Delsarte–Yudin bounds for 19 particles on the sphere S² with the Yukawa repulsion exp(−3r)/r

N = 19 classical particles lie on the unit sphere in ℝ³, and r is the chord between two. The energy E sums exp(−3r)/r over all 171 pairs, and E₀ is its minimum.

Bounds are rounded outwards (lower ones down, upper ones up). Gaps come from the printed bounds, and shares of the gap are rounded so that they add up.

Write exp(−3r)/r as f(t), with t = x·y = 1 − r²/2. The zonal polynomials of S² are P₁ = t, P₂ = (3t² − 1)/2, P₃ = (5t³ − 3t)/2, P₄ = (35t⁴ − 30t² + 3)/8, P₅ = (63t⁵ − 70t³ + 15t)/8, P₆ = (231t⁶ − 315t⁴ + 105t² − 5)/16, P₇ = (429t⁷ − 693t⁵ + 315t³ − 35t)/16, … By the addition theorem, each structure factor S_k = 1 + (2/19) Σ_pairs P_k(t) is a sum of squares. For h = Σ c_k P_k,
E = 180.5 c₀ − 9.5 h(1) + Σ_pairs (f − h) + 9.5 Σ_(k≥1) c_k S_k,
so E₀ ≥ 180.5 c₀ − 9.5 h(1) if h ≤ f and c₁, c₂, … ≥ 0.

Where should h touch f? The uniform moments are ⟨t^j⟩ = 0, 1/3, 0, 1/5, 0, 1/7, 0, … If S₁ to S_m vanished, a particle's 18 partners would have Σ t^j = 19⟨t^j⟩ − 1 = −1, 16/3, −1, 14/5, −1, 12/7, −1, … up to j = m. Rule m, the Gauss or Radau quadrature for these sums, puts w partners at each root t of a polynomial. As f's derivatives are nonnegative, its Hermite interpolant there is an h ≤ f. Each has c_k ≥ 0, and proves E₀ ≥ 9.5 Σ w f. The last column is the rule's own 1 + Σ w P_(m+1)(t), which no real configuration can make negative. All entries are calculated from the unrounded t and w.
m | polynomial | t (w) | f(t) | lower bound | S_(m+1)
1 | 18t + 1 | −1/18 (18) | 0.008804 | 1.50 | −7.9
2 | (t + 1)(51t − 13) | −1 (4.45), 0.255 (13.55) | 0.001239, 0.02103 | 2.75 | −8.1
3 | 45t² + 6t − 13 | −0.608 (8.82), 0.475 (9.18) | 0.002568, 0.04511 | 4.15 | −4.9
4 | (t + 1)(65t² − 14t − 13) | −1 (1.92), −0.352 (8.92), 0.568 (7.16) | 0.001239, 0.004378, 0.06608 | 4.887 | −4.3
5 | 50t³ + 15t² − 24t − 3 | −0.804 (4.6), −0.120 (7.62), 0.624 (5.79) | 0.001764, 0.007504, 0.08542 | 5.314 | −1.9
6 | (t + 1)(245t³ + 15t² − 105t − 3) | −1 (0.89), −0.672 (4.98), −0.029 (6.77), 0.639 (5.36) | 0.001239, 0.002267, 0.009435, 0.09207 | 5.414 | 0.95
At m = 7, 105t⁴ + 140t³ − 30t² − 60t − 3 has a root outside (−1, 1). Rule 6 has S₈ = 6.8, S₉ = −0.86, S₁₀ = −0.66, S₁₁ = 0.30, S₁₂ = 1.0.

For an explicit h of degree 6, round the nodes to −1, −0.65, −0.65, −0.05, −0.05, 0.65, 0.65 (doubled where h is tangent). Calculated unrounded and shown to 5 decimals, f's divided differences are
order 0: 0.00124, 0.00237, 0.00237, 0.00893, 0.00893, 0.09714, 0.09714
order 1: 0.00322, 0.00462, 0.01094, 0.02274, 0.12601, 0.48707
order 2: 0.00402, 0.01053, 0.01966, 0.14753, 0.51579
order 3: 0.00685, 0.01523, 0.09836, 0.52609
order 4: 0.00881, 0.06395, 0.32903
order 5: 0.03341, 0.20391
order 6: 0.10333
h = 0.00124 + 0.00322(t + 1) + 0.00402(t + 1)(t + 0.65) + 0.00685(t + 1)(t + 0.65)² + 0.00881(t + 1)(t + 0.65)²(t + 0.05) + 0.03341(t + 1)(t + 0.65)²(t + 0.05)² + 0.10333(t + 1)(t + 0.65)²(t + 0.05)²(t − 0.65)
= 0.01011 + 0.02467t + 0.02052t² + 0.02364t³ + 0.12982t⁴ + 0.21424t⁵ + 0.10333t⁶
= 0.05768 + 0.13067 P₁ + 0.13707 P₂ + 0.10467 P₃ + 0.06188 P₄ + 0.0272 P₅ + 0.00716 P₆.
Here f − h = (t + 1)(t + 0.65)²(t + 0.05)²(t − 0.65)² f⁽⁷⁾(ξ)/5040 ≥ 0, h(1) = 0.52633 and E₀ ≥ 5.41.

Rule 6 violates S₉ ≥ 0. Linear programs go further, with h ≤ f proved in interval arithmetic.
degree | k > 6 held at S_k ≈ 0 | nearest shells t (w) with w ≥ 0.01, uncertified | lower bound | next S_k ≤ −0.002 (k ≤ 22) | seconds
9 | 9 | −0.659 (4.88), −0.024 (6.71), 0.64 (5.35) | 5.416 | S₁₀ = −1.6 | 0.08
10 | 9, 10 | −0.462 (1.86), −0.005 (6.29), 0.641 (5.3) | 5.4226 | S₁₁ = −1.3 | 0.1
11 | 9, 10, 11 | −0.235 (2.32), 0.032 (5.04), 0.642 (5.26) | 5.4281 | S₁₂ = −0.62 | 0.1
12 | 9, 10, 11, 12 | −0.167 (3.15), 0.058 (4.05), 0.643 (5.24) | 5.4298 | S₁₉ = −0.31 | 0.1
22 | 9, 10, 11, 12, 18, 19 | −0.162 (3.18), 0.06 (3.99), 0.643 (5.24) | 5.4299 | – | 0.1

The best of 1000 numerical descents has, numerically, the point group C2, 10 kinds of site and the Delaunay coordinations 5 (×12), 6 (×7), with t from −0.993 to 0.702. Its verified energy gives 5.4299 ≤ E₀ ≤ 5.5217. Relative to the upper bound, the gap is 73% at degree 1, 50% at 2, 25% at 3, 11% at 4, 3.8% at 5, 2.0% at 6, 1.9% at 9, 1.8% at 10, 1.7% at 11, 1.7% at 12 and 1.7% at 22.

Of the remaining gap of 0.0918, Σ (f − h) supplies 52.1% (all shares are uncertified, and from unrounded values). Here the trial's pairs are assigned to the relaxed optimum's nearest shell in t:
r | partners, relaxed | partners, trial | share of gap
0.845 | 5.24 | 5.37 | 49.9%
1.371 | 3.99 | 3.26 | 1.5%
1.525 | 3.18 | 3.37 | 0.1%
1.666 | 0.037 | 0.95 | under 0.1%
1.826 | 4.19 | 2.74 | 0.2%
1.933 | 0.67 | 1.47 | 0.2%
1.999 | 0.70 | 0.84 | 0.2%
The S_k supply 47.9%, with 11.1% from those that the next table leaves out. Forbidding P_k at degree 22 adds the last column to the relative gap. A 0 means zero within the solvers' tolerance.
k | c_k | relaxed S_k | trial S_k | share of gap | loss
1 | 0.127 | 0 | 1.3×10⁻⁷ | under 0.1% | 92%
2 | 0.132 | 0 | 0.0029 | 4.0% | 65%
4 | 0.0576 | 0 | 0.014 | 8.3% | 19%
5 | 0.0251 | 0 | 0.014 | 3.7% | 8.0%
6 | 0.00655 | 0 | 0.15 | 10.4% | 1.4%
7 | 0 | 1.5 | 2.0 | 0% | 0
8 | 0 | 5.4 | 3.8 | 0% | 0
9 | 0.00143 | 0 | 0.71 | 10.4% | 0.11%

No slack term can exceed the gap, so a ground state has every r ≥ 0.55 (by interval bounds on the last f − h; the trial's least is 0.772) and S₁ ≤ 0.0918/(9.5c₁) ≤ 0.077, or |Σx| ≤ 1.3.